An angle-dependent inverse-square term in three dimensions

(a) In polar coordinates in three dimensions, let K = −∇² − 2/r + V(θ)/r² with V = 2 − 9 cos θ + (1/4) cos³θ (ħ²/2m = 1). Decide whether K is bounded below on states with L_z = 1, and if so enclose its lowest energy E₀ there.
(b) As in (a), with V = 2 − 9 cos θ + (1/2) cos³θ.
(c) As in (a), with V = 2 − 9 cos θ + 2 cos³θ.

Bounds are rounded outwards (lower ones down, upper ones up). Gaps and percentages come from the rounded numbers as printed.

(a) Let Λ be the lowest level with L_z = 1 of the angular operator H = L² + V. The radial problem has Λ/r², so by Hardy's inequality K is bounded below in this sector if Λ > −1/4, and not if Λ < −1/4. Writing ψ = f(θ) sin θ e^(iϕ) turns H into −Δ + V on f, where Δf = f″ + 3f′ cot θ, with weight sin³θ, and V gains the constant 2. With c = cos θ ∈ [−1, 1] and the constant 2 included, V = c³/4 − 9c + 4.

For real W(θ), integrating ‖f′ + Wf‖² by parts gives H = A†A + U, with A = d/dθ + W and U = V + div W − W², where div W = W′ + 3W cot θ. As A†A ≥ 0, Λ ≥ inf U, and a number lies under U if the difference can be written with no negative term. With W = (bc + a) sin θ, U = b²c⁴ + (2ab + 1/4)c³ + (a² − b² + 5b)c² + (−2ab + 4a − 9)c − a² − b + 4, and inf U is largest near a = 1.78 and b = −0.334. For W = (179/100 − 17c/50) sin θ,
  div W = −17c²/10 + 179c/25 + 17/50 and W² = −289c⁴/2500 + 3043c³/2500 − 6177c²/2000 − 3043c/2500 + 32041/10000
  U = 289c⁴/2500 − 1209c³/1250 + 2777c²/2000 − 1557c/2500 + 11359/10000
  U − 209/200 = (c − 1/3)²[(1 − c)(5809/7500 − 289c/2500) + 77/10000] + (269/67500 − 13c/5400) ≥ 0
so Λ ≥ 209/200 = 1.045.

Take f = 1 + 2c + 3c²/2, so that f′ = (−3c − 2) sin θ. Averaging over the normalized measure, ⟨cⁿ⁺²⟩/⟨cⁿ⟩ = (n + 1)/(n + 5) and odd moments vanish, so ⟨c²⟩ = 1/5, ⟨c⁴⟩ = 3/35 and ⟨c⁶⟩ = 1/21. Then
  norm = ⟨9c⁴/4 + 6c³ + 7c² + 4c + 1⟩ = 27/140 + 7/5 + 1 = 363/140
  kinetic = ⟨−9c⁴ − 12c³ + 5c² + 12c + 4⟩ = −27/35 + 1 + 4 = 148/35
  potential = ⟨9c⁷/16 + 3c⁶/2 − 37c⁵/2 − 44c⁴ − 155c³/4 − 8c² + 7c + 4⟩ = 1/14 − 132/35 − 8/5 + 4 = −13/10
and Λ ≤ (148/35 − 13/10)/(363/140) = 410/363 < 1.1295.

So K is bounded below in this sector. Its Friedrichs extension has E₀ = −4/(1 + 2√(Λ + 1/4))², which increases with Λ: E₀ ≥ −4/(1 + 2√(259/200))² > −0.3728 and E₀ ≤ −4/(1 + 2√(2003/1452))² < −0.3566.

So −0.3728 ≤ E₀ ≤ −0.3566, a gap of 4.4% of the binding energy. Numerically (uncertified) E₀ ≈ −0.36434. On the same scale the lower bound misses it by 2.3%, and the upper by 2.1%.

(b) With c = cos θ ∈ [−1, 1] and the constant 2 included, V = c³/2 − 9c + 4.

With W = a sin θ, U = c³/2 + a²c² + (4a − 9)c + 4 − a², and inf U is largest near a = 1.52. For W = (3/2) sin θ,
  div W = 6c and W² = 9/4 − 9c²/4
  U = c³/2 + 9c²/4 − 3c + 7/4
  U − 43/50 = c³/2 + 9c²/4 − 3c + 89/100 = (c − 3/5)²(c/2 + 21/20) + (9/5)(c − 8/15)² ≥ 0
so Λ ≥ 43/50 = 0.86.

Take f = 1 + 2c + 3c²/2, so that f′ = (−3c − 2) sin θ. Averaging over the normalized measure, ⟨cⁿ⁺²⟩/⟨cⁿ⟩ = (n + 1)/(n + 5) and odd moments vanish, so ⟨c²⟩ = 1/5, ⟨c⁴⟩ = 3/35 and ⟨c⁶⟩ = 1/21. Then
  norm = ⟨9c⁴/4 + 6c³ + 7c² + 4c + 1⟩ = 27/140 + 7/5 + 1 = 363/140
  kinetic = ⟨−9c⁴ − 12c³ + 5c² + 12c + 4⟩ = −27/35 + 1 + 4 = 148/35
  potential = ⟨9c⁷/8 + 3c⁶ − 67c⁵/4 − 43c⁴ − 77c³/2 − 8c² + 7c + 4⟩ = 1/7 − 129/35 − 8/5 + 4 = −8/7
and Λ ≤ (148/35 − 8/7)/(363/140) = 144/121 < 1.191.

So K is bounded below in this sector. Its Friedrichs extension has E₀ = −4/(1 + 2√(Λ + 1/4))², which increases with Λ: E₀ ≥ −4/(1 + 2√(111/100))² = −4/(1 + √111/5)² > −0.415 and E₀ ≤ −4/(1 + 2√(697/484))² < −0.346.

So −0.415 ≤ E₀ ≤ −0.346, a gap of 20% of the binding energy. Numerically (uncertified) E₀ ≈ −0.3524. On the same scale the lower bound misses it by 18%, and the upper by 1.8%.

(c) With c = cos θ ∈ [−1, 1] and the constant 2 included, V = 2c³ − 9c + 4.

With W = a sin θ, U = 2c³ + a²c² + (4a − 9)c + 4 − a², and inf U is largest near a = 1.38. For W = (3/2) sin θ,
  div W = 6c and W² = 9/4 − 9c²/4
  U = 2c³ + 9c²/4 − 3c + 7/4
  U − 1 = 2c³ + 9c²/4 − 3c + 3/4 = 2(c − 1/2)²(c + 1) + (9/4)(c − 1/3)² ≥ 0
so Λ ≥ 1.

Take f = 1 + 2c + 4c²/3, so that f′ = (−8c/3 − 2) sin θ. Averaging over the normalized measure, ⟨cⁿ⁺²⟩/⟨cⁿ⟩ = (n + 1)/(n + 5) and odd moments vanish, so ⟨c²⟩ = 1/5, ⟨c⁴⟩ = 3/35 and ⟨c⁶⟩ = 1/21. Then
  norm = ⟨16c⁴/9 + 16c³/3 + 20c²/3 + 4c + 1⟩ = 16/105 + 4/3 + 1 = 87/35
  kinetic = ⟨−64c⁴/9 − 32c³/3 + 28c²/9 + 32c/3 + 4⟩ = −64/105 + 28/45 + 4 = 1264/315
  potential = ⟨32c⁷/9 + 32c⁶/3 − 8c⁵/3 − 296c⁴/9 − 110c³/3 − 28c²/3 + 7c + 4⟩ = 32/63 − 296/105 − 28/15 + 4 = −8/45
and Λ ≤ (1264/315 − 8/45)/(87/35) = 1208/783 < 1.5428.

So K is bounded below in this sector. Its Friedrichs extension has E₀ = −4/(1 + 2√(Λ + 1/4))², which increases with Λ: E₀ ≥ −4/(1 + 2√(5/4))² = −4/(1 + √5)² > −0.3820 and E₀ ≤ −4/(1 + 2√(5615/3132))² < −0.2957.

So −0.3820 ≤ E₀ ≤ −0.2957, a gap of 29% of the binding energy. Numerically (uncertified) E₀ ≈ −0.29755. On the same scale the lower bound misses it by 28%, and the upper by 0.62%.